Stretching zero-point energy of 2,2-dichloropropane

Consider the 6 bonds to hydrogen of 2,2-dichloropropane (SMILES CC(C)(Cl)Cl), leaving out all other motion: 1, 2, 3 and 4 are C–H (1.101 Å, a = 1.93 Å⁻¹); 5 and 6 are C–H (1.098 Å, a = 1.92 Å⁻¹). With Δrᵢ a bond's extension and aᵢ its Morse parameter, let xᵢ = aᵢΔrᵢ ∈ ℝ, pᵢ = −i∂/∂xᵢ and yᵢ = 1 − exp(−xᵢ). Wilson's kinetic matrix and B3LYP/def2-SVP force constants, rounded and without couplings under 0.4%, give symmetric matrices g and f. In cm⁻¹, H = p·gp + y·fy, with

p·gp = 67.5(p₁² + p₂² + p₃² + p₄²) + 66.8(p₅² + p₆²) − 3.4(p₁p₂ + p₁p₅ + p₂p₅ + p₃p₄ + p₃p₆ + p₄p₆),
y·fy = 36000(y₁² + y₂² + y₃² + y₄²) + 37000(y₅² + y₆²).

Bound its lowest eigenvalue E. All claims are about this model, not about experiment.

Bounds, including any figure marked "at least", are rounded outwards (lower ones down, upper ones up); within lower bounds, ε and d·η/2 are rounded up, and the bonds' energies down. The percentages below come from the printed numbers.

Uncoupled, each bond would be a Morse oscillator with energy √(gᵢᵢfᵢᵢ) − gᵢᵢ/4, in all 4·1541.971 + 2·1555.432 = 9278.748. Since |2gᵢⱼpᵢpⱼ| ≤ ε(gᵢᵢpᵢ² + gⱼⱼpⱼ²) for ε = |gᵢⱼ|/√(gᵢᵢgⱼⱼ), and likewise for f, paying for the cross terms leaves the shares (0.948, 0.948, 0.948, 0.948, 0.948, 0.948) of the gᵢᵢ and (1, 1, 1, 1, 1, 1) of the fᵢᵢ. So E ≥ 4·1501.77 + 2·1514.87 = 9036.82, and with one quantum in bond 1 the next level is at least 11944.39.

Completing a square with any vector field F(x) gives p·gp ≥ div F − F·g⁻¹F. Take F = N(y − η) for a matrix N with diagonal d, so that div F = Σdᵢ(1 − yᵢ), and put η = f⁻¹d/2. What remains is a quadratic form, and

E ≥ tr N − d·η/2 whenever f − Nᵀg⁻¹N ⪰ 0.

For N = diag(1518.9, 1518.9, 1518.9, 1518.9, 1531.9, 1531.9) that matrix has the pivots 1780, 1340, 1780, 1340, 2.97, 2.97, and E ≥ 9139.4 − 95.80. The choice N = √(gf) makes the matrix vanish. Its trace is half the sum of the harmonic frequencies 3045.3, 3045.3, 3156.7, 3156.7, 3176.1, 3176.1, which before their rounding is at least 9378.129. It has d = (1558.59, 1558.59, 1558.59, 1558.59, 1571.88, 1571.88) and η = (0.0216, 0.0216, 0.0216, 0.0216, 0.0212, 0.0212), whose unrounded values give d·η/2 ≤ 100.868.

From above, take the product of exp(−bᵢ(1 − mᵢ)xᵢ + bᵢyᵢ), with b = (23.09, 23.09, 23.09, 23.09, 23.53, 23.53) and means ⟨y⟩ = m = (0.0217, 0.0217, 0.0217, 0.0217, 0.0212, 0.0212). Its energy is 4587.99 (kinetic) + 4589.69 (variances) + 101.07 (m·fm). Ritz's method multiplies it by polynomials in y. Each distance below is to the best opposite bound, 9277.273515 or 9277.273517, relative to the anharmonic correction 100.868.

method | bound | distance | time
N diagonal | ≥ 9043.60 | 232% | 30 ms
N on bonds that meet (18 entries) | ≥ 9277.261 | 0.012% | 20 ms
N full (36 entries) | ≥ 9277.261 | 0.012% | 8 ms
degree 0 (1 function) | ≤ 9278.8 | 1.5% | 30 ms
degree 2 (28 functions) | ≤ 9277.296 | 0.022% | 30 ms
degree 4 (210 functions) | ≤ 9277.273552 | 3.7×10⁻⁵% | 60 ms
degree 6 (924 functions) | ≤ 9277.273517 | 2.0×10⁻⁶% | 80 ms

Temple's inequality, with the variance 0.002095 at degree 6 and the next level's bound 11944.39, gives E ≥ 9277.273515. That beats the full N. So 9277.273515 ≤ E ≤ 9277.273517 for 2,2-dichloropropane, and the uncoupled value is too high by at least 1.4.

Forcing some entries of N to zero, and maximizing its trace again, shows what the 5 kinds of pair with the largest |NᵢⱼNⱼᵢ| are worth; the loss is the fall in the lower bound. Couplings are relative to the geometric mean of the diagonal, and the correlation of the y's is the Ritz state's.

pairs | bonds | in g | in f | correlation | loss
(1,5) (2,5) (3,6) (4,6) | C–H, C–H | −0.025 | 0 | −0.013 | 110
(1,2) (3,4) | C–H, C–H | −0.025 | 0 | −0.013 | 77
(1,3) (2,4) | C–H, C–H | 0 | 0 | 0.000 | <0.3
(1,4) (2,3) | C–H, C–H | 0 | 0 | 0.000 | <0.3
(1,6) (2,6) (3,5) (4,5) | C–H, C–H | 0 | 0 | 0.000 | <0.3

For other masses, recalculate the full N, and the Ritz value at degree 6 with b and m adapted to the new g. A deuteron on bond 1 makes g₁₁ = 36.37 and 8870.167 ≤ E ≤ 8870.180. A deuteron on bond 5 makes g₅₅ = 35.99 and 8866.505 ≤ E ≤ 8866.518. In this model deuterium therefore prefers bond 5 (C–H), by at least 3.6 cm⁻¹.

Gaps and ratios use the printed bounds unless stated. Intermediate decimals and uncertified values are each rounded from full precision. The final lower bound is from Temple's inequality.